Weighted clusters for the spin-1/2 ring-exchange model on the square-kagome lattice with the diameters of its octagons, J = (1, 1, 1, 1), K = 0.2

Spins 1/2 sit on the infinite square-kagome lattice with the diameters of its octagons. Its 2D cell has six sites (A1, A2, B1 to B4), and B3(0,1) is B3 shifted by (0,1) cells. Each cell's 16 bonds form four symmetry classes:
class 1, J₁ = 1: A1–B1, A1–B2, A1–B3(0,1), A1–B4(0,1), A2–B1, A2–B2(−1,0), A2–B3, A2–B4(−1,0) (making a connected net)
class 2, J₂ = 1: B1–B2, B1–B3, B2–B4, B3–B4 (making squares)
class 3, J₃ = 1: A1–A1(1,0), A2–A2(0,1) (diameters, making chains)
class 4, J₄ = 1: B1–B4(−1,1), B2–B3(1,1) (diameters, making dimers)
H = Σ J Sᵢ·Sⱼ + K Σ R counts each bond once, with K = 0.2 and ħ = 1. Each cell has a term R on the ring B1–B2–B4–B3. It is the cyclic permutation of the four spins plus its inverse. Bound the ground-state energy per site, e.

Bounds are rounded outwards (lower ones down, upper ones up). Unless stated otherwise, gaps and percentages come from the printed numbers.

Let c₁, c₂, c₃, c₄ be the means of ⟨S·S⟩ over each class and r that of ⟨R⟩ over the rings. Then e = (4/3)c₁ + (2/3)c₂ + (1/3)c₃ + (1/3)c₄ + (1/30)r. One bond has S·S = −3/4, 1/4 at total spin 0, 1, with levels −0.75, 0.25. R lies between −2 and 2. Term by term, e ≥ −(8/3) × 0.75 − (1/6) × 0.4 > −2.0667.

Any state bounds e from above. These repeat a unit along the given cell vectors, perhaps with commuting or disjoint gates on top, so that interval arithmetic can evaluate them on the infinite lattice.
optimized unit | repeated by | e ≤
24 unentangled spins | (2,0) (0,2) | −0.4220
two 12-site clusters | (2,0) (0,2) | −0.5327
two 12-site clusters joined by six 4-site gates | (2,0) (0,2) | −0.5665

For Anderson's cluster bound, spread one cell's total couplings, 8 for c₁, 4 for c₂, 2 for c₃, 2 for c₄ and 0.2 for r, over the matching terms in a cluster, to make an operator W. Averaged over its symmetry copies, ⟨W⟩ = 6e in the ground state, so e ≥ λ/6 for its lowest eigenvalue λ. The weights can be tuned, and other terms added with weights that cancel over equivalent places, since neither changes that average. These are four of 25 clusters tried with tuned weights, each the best trade-off of bound and simplicity in its size range, except III, picked as a weaker contrast:
I, a triangle with eight of its ten neighbours: A1, B1, B2, B3, B4, B3(0,1), B4(0,1), A1(1,0), A1(−1,0), B3(1,1), B4(−1,1)
II, a triangle with its ten neighbours: A1, B1, B2, B3, B4, A2, A2(1,0), B3(0,1), B4(0,1), A1(1,0), A1(−1,0), B3(1,1), B4(−1,1)
III, a class-2 bond with five of its seven neighbours and six further sites: B1, B2, A1, B3, B4, A2, A2(1,0), B3(0,1), B4(0,1), B1(1,0), B2(−1,0), A2(0,1), A2(1,1)
IV, a class-4 bond with its eight neighbours and six further sites: B1, B4(−1,1), B2, B3, B2(−1,1), B3(−1,1), B4, B1(−1,1), A1, A2, A1(−1,0), A2(0,1), A1(0,−1), A2(1,0), A1(−1,1), A2(−1,1)

The table has certified lower bounds on e, with the number of free weights in brackets. The gap is from a row's best bound to the best trial state's energy, relative to 0.5748, that state's depth below the infinite-temperature energy 1/120.
cluster | sites | bonds by class | equal weights | tuned weights | added pair terms | added four-site terms | gap | seconds
I | 11 | 6+5+2+2 | −0.9013 | −0.7239 (5) | −0.7146 (11) | −0.7100 (41) | 25% | 1
II | 13 | 10+5+2+2 | −0.8524 | −0.7042 (7) | −0.6871 (19) | not run | 21% | 2
III | 13 | 12+5+2+2 | −0.8827 | −0.8314 (8) | −0.8200 (21) | not run | 44% | 1
IV | 16 | 16+8+2+1 | −0.8375 | −0.7678 (4) | −0.7606 (11) | not run | 34% | 21
On II, tuned weights close 52% of the gap from −0.8524 and added pair terms 6.0%. The 11 sites of I beat the 13 of III by 0.11.

Number the sites of II from 1 to 13. Each row's terms share its weight evenly.
for | terms | equal weight | mean in a ground state of that W | tuned weight
c₁ | 1–2, 1–3 | 1.6 | −0.261 | 4.23
c₁ | 1–8, 1–9 | 1.6 | 0.000 | 2.16
c₁ | 2–6, 3–7 | 1.6 | −0.352 | 1.26
c₁ | 4–6, 5–7 | 1.6 | −0.133 | 0.38
c₁ | 10–12, 11–13 | 1.6 | −0.491 | −0.03
c₂ | 2–3 | 0.8 | 0.067 | 2.06
c₂ | 2–4, 3–5 | 1.6 | −0.136 | 1.48
c₂ | 4–5 | 0.8 | −0.577 | −0.08
c₂ | 8–9 | 0.8 | −0.750 | 0.54
c₃ | 1–10, 1–11 | 2 | −0.399 | 2
c₄ | 2–13, 3–12 | 2 | −0.428 | 2
r | 2–3–5–4 | 0.2 | −1.281 | 0.2
Equal weights let c₁ be −0.491 on 10–12 but 0.000 on the equivalent 1–8. Tuning gives these two terms the weights −0.015 and 1.1, and both means become −0.201 in a mixture of the tuned W's lowest states. For total Sᶻ = 1/2, 3/2, 5/2, 7/2, 9/2, W's lowest levels are −4.2262, −4.1964, −4.1120, −3.9384, −3.3984, and no other sector goes below the least of them. With these rounded weights, interval Cholesky factorization proves W ≥ −4.2263, so e ≥ −0.7044. The table's −0.7042 comes from a separate certificate, with the weights tuned to seven decimals.

That optimum still tells apart operators that the lattice makes equivalent. Added terms equalize the sets (a), (b) and (c) in turn, each the best of up to four tried, using seven of the twelve further free weights.
set | added terms | mean just before its turn | weight
(a) | S·S on 1–6, 1–7 | 0.121 | 0.36
(a) | S·S on 6–11, 7–10 | −0.190 | −0.36
(b) | S·S on 1–12, 1–13 | 0.149 | 0.48
(b) | S·S on 2–11, 3–10 | 0.113 | −0.77
(b) | S·S on 6–8, 7–9 | −0.004 | −0.05
(b) | S·S on 6–13, 7–12 | 0.139 | 0.11
(b) | S·S on 8–11, 9–10 | 0.140 | 0.23
(c) | S·S on 1–4, 1–5 | 0.082 | 0.16
(c) | S·S on 2–7, 3–6 | 0.083 | −0.03
(c) | S·S on 4–7, 5–6 | −0.089 | −0.13
The twelve earlier weights are now 3.98, 1.89, 1.66, 0.52, −0.05, 1.93, 1.63, 0.08, 0.36, 2, 2, 0.2. With this rounding, W ≥ −4.1439, so e ≥ −0.6907, a gain of 0.0137. With unrounded weights, the three steps bring 77%, 13% and 10% of the gain. The table's −0.6871 comes from a separate certificate, with all 19 free weights tuned to seven decimals.

The best lower bound is the table's entry for II with added pair terms, whose certificate isn't printed. So −0.6871 ≤ e ≤ −0.5665, which is 0.1445 to 0.2651 below the unentangled state's −0.4220. Diagonalizing 18 sites with periods (1,1) (1,−2) gives an uncertified −0.5877.
uncertified mean | optimum of cluster II | best trial state | difference × coefficient in e
c₁ | −0.1932 | −0.1888 | 0.0059
c₂ | −0.1694 | −0.1088 | 0.0404
c₃ | −0.3747 | −0.3129 | 0.0206
c₄ | −0.4978 | −0.3494 | 0.0495
r | −0.7715 | −0.6448 | 0.0042
The last column adds up to 0.1206, which is cluster II's gap.

Retuning cluster II, without added terms, at other values of K gives these bounds, beside some of its uncertified means:
K | e ≥ | r
−0.4 | −0.7416 | 1.37
−0.2 | −0.7019 | 0.97
0 | −0.6820 | 0.08
0.4 | −0.7475 | −1.54
0.6 | −0.8035 | −1.78
1 | −0.9271 | −1.90
Used as a trial state at another K, the original ground state has energy e + ((1/6)r)(K − 0.2), which can't be below that row's bound. Since e ≤ −0.5665, K = −0.4 gives r ≤ (−0.7416 + 0.5665)/(−0.1) ≤ 1.751.